Which solvable potential comes closest to the Cornell potential for strangeonium?

In the continuum in three dimensions, H = −2∇² + V(r), in GeV and GeV⁻¹, for two quarks of mass 0.5, with V(r) = −0.6/r + 0.2r. With n radial nodes, bound the levels (n = 0, ℓ = 0), (n = 0, ℓ = 2), (n = 1, ℓ = 1) and (n = 2, ℓ = 0) by pointwise comparison with solvable potentials. Errors, in brackets, are relative to the kinetic energy.

Bounds are rounded outwards (lower ones down, upper ones up). Errors and the gap come from the printed numbers.

Let U be V plus the centrifugal term. If U − W ≥ c everywhere, min–max puts each level above c plus W's level, and U − W ≤ c puts it below. Each c is proved in interval arithmetic, for rounded parameters. Only some of the forms tried are listed. On each side the last is the best, leaving aside any that barely improves on a simpler one. Errors are measured from the middle of the node count's interval.

For n = 0, ℓ = 0, U = −0.6/r + 0.2r, and a validated node count gives 0.7567 < E < 0.7568, with a kinetic energy near 0.432.
- The Coulomb form, W = 2[s(s − 1)/r² − b/r], has the level 2[−b²/(2n + 2s)²]. With s = 1 and b = 0.856: W = −1.712/r and U − W ≥ 0.9431, tightest at r ≈ 2.4. Adding 2[−(0.856/2)²] ≈ −0.3664 gives E ≥ 0.576 (42%).
- The Pöschl–Teller form, W = 2[α²s(s − 1)/sinh²(αr) − α²b(b + 1) sech²(αr)], has the level 2[−α²(b − s − 2n)²] if b > s + 2n. With α = 0.27, s = 0.83 and b = 2.65: W = −0.02057238/sinh²(0.27r) − 1.4102505 sech²(0.27r) and U − W ≥ 1.1848, tightest at r ≈ 0.90 and 3.9. Adding 2[−(0.27·1.82)²] ≈ −0.4829 gives E ≥ 0.701 (13%).
- From below, the search found no gain from moving s away from 1 in the Coulomb form.
- The oscillator form, W = 2[s(s − 1)/r² + b²r²], has the level 2[b(4n + 2s + 1)]. With s = 1 and b = 0.141: W = 0.039762r² and U − W ≤ 0.0455, tightest at r ≈ 3.2. Adding 2[0.141·3] ≈ 0.8460 gives E ≤ 0.892 (31%).
- The trigonometric Rosen–Morse form, W = 2[s(s − 1)α²/sin²(αr) − bα cot(αr)], has the level 2[−b²/(2n + 2s)² + α²(n + s)²] inside a wall at π/α. With α = 0.38, s = 1.2 and b = 0.794: W = 0.069312/sin²(0.38r) − 0.60344 cot(0.38r) and U − W ≤ 0.6132, tightest at r ≈ 1.2 and 4.3. Adding 2[0.456² − (0.794/2.4)²] ≈ 0.1970 gives E ≤ 0.811 (13%).
- From above, the search found no gain from moving s away from 1 in the oscillator form.
The gap is 25%. This is how far the two best curves lie from U:
r | 0.71 | 1.5 | 2.8 | 4.4 | 6.3
probability inside r | 2% | 14% | 50% | 85% | 98%
Pöschl–Teller, below | 0.025 | 0.036 | 0.026 | 0.007 | 0.159
trigonometric Rosen–Morse, above | 0.110 | 0.010 | 0.023 | 0.001 | 0.249

For n = 0, ℓ = 2, U = −0.6/r + 0.2r + 12/r², and a validated node count gives 1.72075 < E < 1.72076, with a kinetic energy near 0.648.
- Coulomb, with s = 3 and b = 3.27: W = 12/r² − 6.54/r and U − W ≥ 2.1799, tightest at r ≈ 5.4. Adding 2[−(3.27/6)²] ≈ −0.5941 gives E ≥ 1.585 (21%).
- Pöschl–Teller, with α = 0.095, s = 2.75 and b = 11.8: W = 0.086865625/sinh²(0.095r) − 2.726272 sech²(0.095r) and U − W ≥ 3.19279, tightest at r ≈ 7.4. Adding 2[−(0.095·9.05)²] ≈ −1.47834 gives E ≥ 1.7144 (0.98%).
- Oscillator, with s = 3 and b = 0.0943: W = 12/r² + 0.01778498r² and U − W ≤ 0.4599, tightest at r ≈ 6.1. Adding 2[0.0943·7] ≈ 1.3202 gives E ≤ 1.781 (9.3%).
- Trigonometric Rosen–Morse, with α = 0.17, s = 3.79 and b = 3.51: W = 0.61118298/sin²(0.17r) − 1.1934 cot(0.17r) and U − W ≤ 1.33, tightest at r ≈ 4.0 and 7.7. Adding 2[0.6443² − (3.51/7.58)²] ≈ 0.4014 gives E ≤ 1.732 (1.7%).

For n = 1, ℓ = 1, U = −0.6/r + 0.2r + 4/r², and a validated node count gives 1.9881 < E < 1.9882, with a kinetic energy near 0.742.
- Coulomb, with s = 2 and b = 3.26: W = 4/r² − 6.52/r and U − W ≥ 2.1762, tightest at r ≈ 5.4. Adding 2[−(3.26/6)²] ≈ −0.5904 gives E ≥ 1.585 (54%).
- Pöschl–Teller, with α = 0.099, s = 1.77 and b = 11.6: W = 0.0267155658/sinh²(0.099r) − 2.86502832 sech²(0.099r) and U − W ≥ 3.169, tightest at r ≈ 2.5 and 8.7. Adding 2[−(0.099·7.83)²] ≈ −1.2018 gives E ≥ 1.967 (2.9%).
- Oscillator, with s = 2 and b = 0.0856: W = 4/r² + 0.01465472r² and U − W ≤ 0.597, tightest at r ≈ 7.2. Adding 2[0.0856·9] ≈ 1.5408 gives E ≤ 2.138 (20%).
- Trigonometric Rosen–Morse, with α = 0.19, s = 2.64 and b = 2.6: W = 0.31259712/sin²(0.19r) − 0.988 cot(0.19r) and U − W ≤ 1.328, tightest at r ≈ 2.4 and 8.6. Adding 2[0.6916² − (2.6/7.28)²] ≈ 0.7015 gives E ≤ 2.030 (5.6%).

For n = 2, ℓ = 0, U = −0.6/r + 0.2r, and a validated node count gives 2.2443 < E < 2.2444, with a kinetic energy near 0.840.
- Pöschl–Teller, with α = 0.12, s = 0.8 and b = 9.66: W = −0.004608/sinh²(0.12r) − 2.96569728 sech²(0.12r) and U − W ≥ 2.8356, tightest at r ≈ 0.91 and 9.1. Adding 2[−(0.12·4.86)²] ≈ −0.6802 gives E ≥ 2.155 (11%).
- Oscillator, with s = 1 and b = 0.0788: W = 0.01241888r² and U − W ≤ 0.7323, tightest at r ≈ 8.4. Adding 2[0.0788·11] ≈ 1.7336 gives E ≤ 2.466 (26%).
- Trigonometric Rosen–Morse, with α = 0.2, s = 1.64 and b = 1.96: W = 0.083968/sin²(0.2r) − 0.784 cot(0.2r) and U − W ≤ 1.4797, tightest at r ≈ 1.4 and 9.9. Adding 2[0.728² − (1.96/7.28)²] ≈ 0.9150 gives E ≤ 2.395 (18%).

By these comparisons, the step from (n = 0, ℓ = 2) up to (n = 1, ℓ = 1) is between 0.235 and 0.316, which proves their order.